Bosons with frustrated hopping on the diamond chain at filling 1/3

Each site of the infinite diamond chain (each hub A is linked to the next through two B sites, which share a rung) holds any number of bosons, n = b†b. An A site (1/3 of all) has 4 side bonds, and a B site has 2 side bonds and 1 rung bond.
H = Σ_side K_ij + Σ_rung K_ij + Σ u_i, with K_ij = b_i†b_j + h.c. and u = (5/2)n(n − 1).
Bound e, the lowest energy per site at mean density ⟨n⟩ = 1/3.

Bounds and percentage ranges are rounded outwards (lower ends down, upper ends up). Gaps and other percentages come from the printed numbers.

Anderson's bound writes H as a sum of overlapping cluster Hamiltonians h, each at least its lowest level. A chemical potential handles the density: replacing u by v = u + 3.4n shifts e by 17/15. Each h conserves N = Σ n, so small N can be diagonalized (levels at or near the minimum are rounded down, to certified floors). For the tail of large N, h is bounded by a sum of one-site floors, since ±K_ij ≤ n_i + n_j.
A side bond, from A to B, has h = K₁₂ + ¼v₁ + (1/3)v₂. On |0, 2⟩, |1, 1⟩, |2, 0⟩ it is [59/15, √2, 0; √2, 119/60, √2; 0, √2, 2.95]. For N = 0…2 the lowest levels are 0, −0.0184, 0.556. For whole n the floor is 0.625n² − 0.775n ≥ 0.2n − 0.35 on A and (5/6)n² − 0.7n ≥ 0.2n − 1/15 on B, so h ≥ 0.2N − 5/12, which is at least −0.0167 from N = 2 on.
A rung bond has h = K₁₂ + (1/3)(v₁ + v₂). On |0, 2⟩, |1, 1⟩, |2, 0⟩ it is [59/15, √2, 0; √2, 34/15, √2; 0, √2, 59/15]. For N = 0…2 the lowest levels are 0, 0.133, 0.933. For whole n the floor is (5/6)n² − 0.7n ≥ 0 on each end, so h ≥ 0 for all N.
So e ≥ −17/15 + 4/3 × (−0.0184) + 1/3 × 0 ≥ −1.158.

For the star of bonds around an A site, let h be 0.83u + 2.17n at the centre, plus the mean of 1.32u + 2.78n + 3.2K over its 4 side neighbours. For N = 0…5 the lowest levels are 0, −0.3293, −0.3292, −0.057, 0.497, 1.402. For whole n the floor is 2.075n² − 3.105n ≥ 1.53n − 2.56 on the centre and 0.825n² − 0.93n ≥ 1.53n − 1.635 on each of 4 tips, so h ≥ 1.53N − 9.1, which is at least 0.08 from N = 6 on.
For the star of bonds around a B site, let h be 0.25u + 0.82n at the centre, plus the mean of 0.085u + 0.235n + 0.4K over its 2 side neighbours, plus 0.09u + 0.43n + 0.5K for its rung neighbour. For N = 0…5 the lowest levels are 0, −0.0789, −0.078, −0.007, 0.144, 0.374. For whole n the floor is 0.625n² − 0.705n ≥ 0.15n − 0.23 on the centre, 0.10625n² − 0.18875n ≥ 0.15n − 0.2525 on each of 2 tips and 0.225n² − 0.295n ≥ 0.15n − 0.22 on one tip, so h ≥ 0.15N − 0.955, which is at least −0.055 from N = 6 on.
The stars add up to H with u replaced by u + 2.64n, so e ≥ −0.88 + 1/3 × (−0.3293) + 2/3 × (−0.0789) ≥ −1.043.

Trial states bound e from above. The best Gutzwiller product of one-site states that was found has probabilities P(0), P(1), … ≈ 0.535, 0.424, 0.040, 0.001, <0.001, … with |⟨b⟩| = 0.67 on A, and 0.759, 0.235, 0.006, <0.001, … with |⟨b⟩| = 0.47 on B; its phases are optimized over a 3-site cell. From its unrounded amplitudes, on-site energy 0.092 and hopping −0.701 give e ≤ −0.609. Products of clusters of 2 sites, holding 1/4 of the side bonds and 1/2 of the rung bonds, give −0.620. Matrix-product states of bond dimension 2, 4, 8 and 12 give −0.644, −0.657, −0.658 and −0.658.

In the table, a cluster's bonds first have equal weights within a class, each with its share of its ends. Then each u, n and bond gets its own weight. The chemical potential is optimized for every entry. Sectors up to the listed N (lower for a row's smaller clusters) are certified one by one. A double star is a bond and every bond that touches it. A star's rim is the bonds among its tips. 'With all neighbours' adds every adjacent site, and all bonds among them. An asterisk means that the tail's floor is reached, so a higher N could do better. Gaps from the reweighted bounds to −0.658 are relative to T = 0.717, the size of the hopping energy in the matrix-product state.
clusters | sites | N ≤ | states in the largest sector | e ≥ (equal) | e ≥ (reweighted) | gap | seconds
bonds | 2, 2 | 24 | 25 | −1.155 | −1.125 | 65% | 0.4
pairs of adjacent bonds of one class + rung bonds | 3, 3, 2 | 4 | 15 | −1.120 | −1.112 | 63% | 0.2
triangles | 3 | 4 | 15 | −0.791 | −0.791 | 19% | 0.06
two triangles on one bond | 4 | 6 | 84 | −0.704 | −0.704 | 6.4% | 0.2
stars | 5, 4 | 6 | 210 | −1.053 | −1.043 | 54% | 0.5
stars with their rims | 5, 4 | 7 | 330 | −0.743 | −0.702 | 6.1% | 1
double stars | 6, 4 | 10 | 3003 | −0.768 | −0.703* | 6.3% | 16
triangles with all neighbours | 6 | 10 | 3003 | −0.715 | −0.696* | 5.3% | 13
bonds with all neighbours | 6, 4 | 10 | 3003 | −0.713 | −0.696* | 5.3% | 12

For the triangles with all neighbours, leaving the weights of n, of u or of the bonds unoptimized gives −0.698, −0.698 or −0.700. With all weights free, also making equivalent sites agree on every P(n) up to n = 4 adds nothing visible. Thus −0.696 ≤ e ≤ −0.658, and the Gutzwiller bound is too high by 6.8% to 13% of T.

With the hopping scaled by s, using reweighted triangles with all neighbours:
s | e ≥ | Gutzwiller e ≤ | its largest |⟨b⟩|
1/4 | −0.161 | −0.127 | 0.57
1/2 | −0.333 | −0.275 | 0.62
3/4 | −0.512 (limited by the tail) | −0.437 | 0.65
5/4 | −0.884 (limited by the tail) | −0.787 | 0.69
3/2 | −1.074 (limited by the tail) | −0.969 | 0.70
2 | −1.529 (limited by the tail) | −1.341 | 0.72
As e is concave in s, the true hopping energy at s = 1 is at least (−1.074 + 0.658)/0.5 = −0.832 and at most (−0.658 + 0.161)/0.75 < −0.662.